Two-mode Dicke model of 20 + 10 qubits

Qubits with Pauli matrices X, Y, Z form groups of N = 20 and 10, and Σₛ sums over group s. They couple to two untruncated modes through q = a + a†, q′ = b + b† and yₛ = ΣₛXᵢ/√Nₛ. In units of a's quantum,
H = a†a + 4b†b + 0.25Σ₁Zᵢ + 0.75Σ₂Zᵢ + 0.5qy₁ + 0.2qy₂ − 0.4q′y₁ + 0.2q′y₂.
Enclose the ground energy E over all spin sectors, and ⟨q²⟩.

Bounds are rounded outwards (lower ones down, upper ones up), and product states' energies are rounded up. Gaps come from the printed numbers.

With |A|² = A†A, a†a = |a − a†|²/4 + q²/4 − 1/2, so the commuting coordinates x = (q, q′, y₁, y₂) have the potential xᵀKx/4, with K = [1, 0, 1, 0.4; 0, 4, −0.8, 0.4; 1, −0.8, 0, 0; 0.4, 0.4, 0, 0]. The qubits' splittings are Δ = 0.5, 1.5. If each group were an oscillator (Holstein–Primakoff), the squared frequencies would be the eigenvalues of diag(1, 4, 0.5, 1.5)(K + diag(0, 0, 0.5, 1.5)), so z⁴ − 19.5z³ + 56.0825z² − 31.1775z − 11.5248 = 0 and z ≈ −0.249, 1.19, 2.41, 16.1. A negative root means that ⟨X⟩ = 0 is unstable at large N, so there is no estimate. A product state with ⟨X⟩ = 0.914, 0.301, and each mode in its best Gaussian state, gives E ≤ −14.6938. Ritz's method on 18480 permutation-symmetric states about it gives E ≤ −14.7419, a gain of C ≈ 0.0481.

From below, subtract |A|²/4 for one operator A on each mode and each qubit, as if the ground state were a Gaussian in x.
For a: A = (a − a†) + 0.958q − 0.001q′ + 1.006y₁ + 0.17y₂. Its commutator leaves (0.958 − 1)/2 = −0.021.
For b: A = 2(b − b†) − 0.003q + 1.997q′ − 0.39y₁ + 0.147y₂. Its commutator leaves (3.994 − 4)/2 = −0.003.
For a qubit of group 1: A = −icY + 1.112(X − y₁/√20) + (0.206q − 0.04q′ + 0.248y₁ − 0.015y₂)/√20. Its own X has the weight 1.112 + (0.248 − 1.112)/20 = 1.0688, so c = 0.5/1.0688 ≈ 0.46781 makes the commutator supply 0.25Z. In the sum over the group, Σ(X − y/√N)² = N − y² and its cross terms cancel, so the group costs 20(c² + 1.112²)/4 ≤ 7.277.
For a qubit of group 2: A = −icY + 1.257(X − y₂/√10) + (0.194q + 0.084q′ − 0.088y₁ + 1.235y₂)/√10. Its own X has the weight 1.257 + (1.235 − 1.257)/10 = 1.2548, so c = 1.5/1.2548 ≈ 1.19541, and the cost is 10(c² + 1.257²)/4 ≤ 7.5227.
Let W's rows be the linear forms in x that end each A. What is left of K is
K + diag(0, 0, 1.112², 1.257²) − WᵀW = [0.002155, −0.001107, 0.001066, 0.001081; −0.001107, 0.003334, −0.002852, 0.002271; 0.001066, −0.002852, 0.00316, −0.00129; 0.001081, 0.002271, −0.00129, 0.00409].
That is positive semidefinite, with the nonzero pivots 0.0022, 0.0028, 7.1e-4, 2.6e-4, so E ≥ −0.021 − 0.003 − 7.277 − 7.5227 = −14.8237.

With more digits, and with parts of W left out:
restriction | lower bound | gap/C | time
no x in the modes' A (adiabatic) | −17.194 | 51 | 20 ms
W diagonal | −16.829 | 43 | 20 ms
no q or q′ in the qubits' A | −14.849 | 2.2 | 20 ms
no y in the modes' A | −15.337 | 12 | 20 ms
no restriction | −14.8124 | 1.5 | 20 ms

Re-optimized squares give H + 0.05q² ≥ −13.9919 and H − 0.05q² ≥ −16.1784. Subtracting E ≤ −14.7419 and dividing shows 15 ≤ ⟨q²⟩ ≤ 28.73 in the ground state, where a's vacuum has 1.

With one thing changed, and C taken afresh in each row:
change | product state's ⟨X⟩ | its energy | oscillator estimate | E | gap/C
mode–qubit couplings × 0.25 | 0, 0 | −12.5000000 | −12.5147271 | [−12.5146995, −12.5146950] | 3.1e-4
× 0.5 | 0, 0 | −12.50000 | −12.57052 | [−12.56947, −12.56920] | 0.0039
× 0.75 | 0.673, 0.122 | −12.728 | unstable | [−12.897, −12.836] | 0.56
× 1.5 | 0.986, 0.654 | −22.958 | unstable | [−23.039, −22.991] | 1.5
× 2 | 0.996, 0.856 | −36.520 | unstable | [−36.582, −36.540] | 2.1
each N × 4 | 0.914, 0.301 | −58.775 | unstable | [−58.891, −58.822] | 1.5
each N × 20 | 0.914, 0.301 | −293.877 | unstable | [−293.992, −293.924] | 1.4